Temple and Lehmann bounds for a charge with two screening lengths in the s wave

In the continuum in three dimensions, H = −½∇² + V(r) in atomic units, with V(r) = −(4e^(−r) + 2e^(−4r))/r. Bound the lowest level E with ℓ = 0, using N-term polynomials in r times r e^(−6r) or in r² times r e^(−8r²) as reduced radial functions. Errors are relative to the binding energy.

Bounds are rounded outwards (lower ones down, upper ones up), and Temple's parameter ρ is rounded down. Errors and the gap come from the printed numbers.

Temple's bound, E ≥ ⟨H⟩ − σ²/(ρ − ⟨H⟩) with σ² = ⟨H²⟩ − ⟨H⟩², follows from (H − E)(H − ρ) ≥ 0. It needs a ρ above ⟨H⟩ and no higher than the rest of this sector's spectrum. Interval arithmetic shows V ≥ −1.521 − 1.541592/sinh²(3.6r) − 64.7352 sech²(3.6r). That Pöschl–Teller potential, a constant plus ½[α²s(s − 1)/sinh²(αr) − α²b(b + 1) sech²(αr)] with α = 3.6, s = 0.61 and b = 2.7, adds ½[−α²(b − s − 2n)²] to that constant for n nodes. It therefore has its second level at −1.521 + ½[−(3.6·0.09)²] ≈ −1.573, so take ρ = −1.6. For reference, node counting gives −9.29557581 < E < −9.29557579. The tables give the N-term Ritz upper bound, that state's variance and Temple bound, and Lehmann's lower bound. Brackets give errors from the middle of the node count's interval.

For u = r e^(−6r), Hu/u = 6/r − 18 − 4e^(−r)/r − 2e^(−4r)/r. ⟨1/r⟩ = 6, ⟨e^(−r)/r⟩ = 864/169 ≈ 5.112426 and ⟨e^(−4r)/r⟩ = 27/8 = 3.375, so ⟨H⟩ ≈ −9.199704. The square is 36/r² − 216/r + 324 − 48e^(−r)/r² + 144e^(−r)/r + 16e^(−2r)/r² − 24e^(−4r)/r² + 72e^(−4r)/r + 16e^(−5r)/r² + 4e^(−8r)/r², so ⟨H²⟩ ≈ 2592.0000 − 1296.0000 + 324.0000 − 3190.1538 + 736.1893 + 987.4286 − 1296.0000 + 243.0000 + 813.1765 + 172.8000 ≈ 86.441 and σ² ≈ 1.806. Temple subtracts 1.806/7.600 ≈ 0.2376.
With u normalized and ru added, the matrices of 1, H and H² are S ≈ [[1, 0.25], [0.25, 0.0833333]], H ≈ [[−9.1997, −2.48986], [−2.48986, −0.384228]] and G ≈ [[86.4405, 19.8909], [19.8909, 34.0423]]. From the unrounded entries, Ritz's equation is λ² − 4.51483λ − 127.901 ≈ 0. Lehmann's bound, the best Temple bound in the span, is the root below ρ of det(G − ρH − λ(H − ρS)), here λ² − 83.5291λ − 871.440 ≈ 0.
N | Ritz | its σ² | its Temple bound | Lehmann
1 | −9.199 (1.0%) | 1.81 | −9.44 (1.6%) | −9.44 (1.6%)
2 | −9.275 (0.22%) | 3.40 | −9.72 (4.6%) | −9.380 (0.91%)
3 | −9.295529 (0.00050%) | 0.0169 | −9.2978 (0.024%) | −9.29634 (0.0082%)
4 | −9.295530 (0.00049%) | 0.0200 | −9.2982 (0.028%) | −9.29586 (0.0031%)
6 | −9.29557556 (2.6×10⁻⁶%) | 0.000201 | −9.295602 (0.00028%) | −9.2955783 (0.000027%)
At N = 6 (0.1 s), the Ritz state's innermost 1% of probability carries 88% of σ², and its outermost 1% carries 1%. The node count's ρ = −0.21 would take Lehmann's bound to −9.2955773 (0.000016%).

For u = r e^(−8r²), Hu/u = 24 − 128r² − 4e^(−r)/r − 2e^(−4r)/r. ⟨r²⟩ = 3/32 = 0.09375, ⟨e^(−r)/r⟩ ≈ 3.640295 and ⟨e^(−4r)/r⟩ ≈ 2.050755, so ⟨H⟩ ≈ −6.66269. The square is 576 − 6144r² + 16384r⁴ − 192e^(−r)/r + 1024r e^(−r) + 16e^(−2r)/r² − 96e^(−4r)/r + 512r e^(−4r) + 16e^(−5r)/r² + 4e^(−8r)/r², so ⟨H²⟩ ≈ 576.000 − 576.000 + 240.000 − 698.937 + 208.676 + 394.417 − 196.873 + 42.626 + 285.089 + 54.731 ≈ 329.73 and σ² ≈ 285.34. Temple subtracts 285.34/5.0627 ≈ 56.36.
Adding r²u gives S ≈ [[1, 0.09375], [0.09375, 0.0146484]], H ≈ [[−6.66269, −0.606649], [−0.606649, 0.0201245]] and G ≈ [[329.73, 12.3599], [12.3599, 2.99727]]. From the unrounded entries, Ritz's equation is λ² − 6.19063λ − 85.6928 ≈ 0. Lehmann's is λ² + 20.8914λ − 1950.49 ≈ 0.
N | Ritz | its σ² | its Temple bound | Lehmann
1 | −6.66 (28%) | 285.3 | −63.1 (579%) | −63.1 (579%)
2 | −6.66 (28%) | 291 | −64.2 (591%) | −55.9 (501%)
3 | −8.02 (14%) | 289 | −53.1 (471%) | −38.7 (316%)
4 | −8.09 (13%) | 306 | −55.3 (495%) | −37.4 (302%)
6 | −8.53 (8.2%) | 315.6 | −54.1 (482%) | −32.2 (246%)
8 | −8.746 (5.9%) | 317.6 | −53.2 (472%) | −29.6 (218%)
At N = 8 (1.9 s), the Ritz state's innermost 1% of probability carries 81% of σ², and its outermost 1% carries 1%.

With ρ = −1.6, the tables give at best −9.2955783 ≤ E ≤ −9.29557556, a gap of 0.000029%.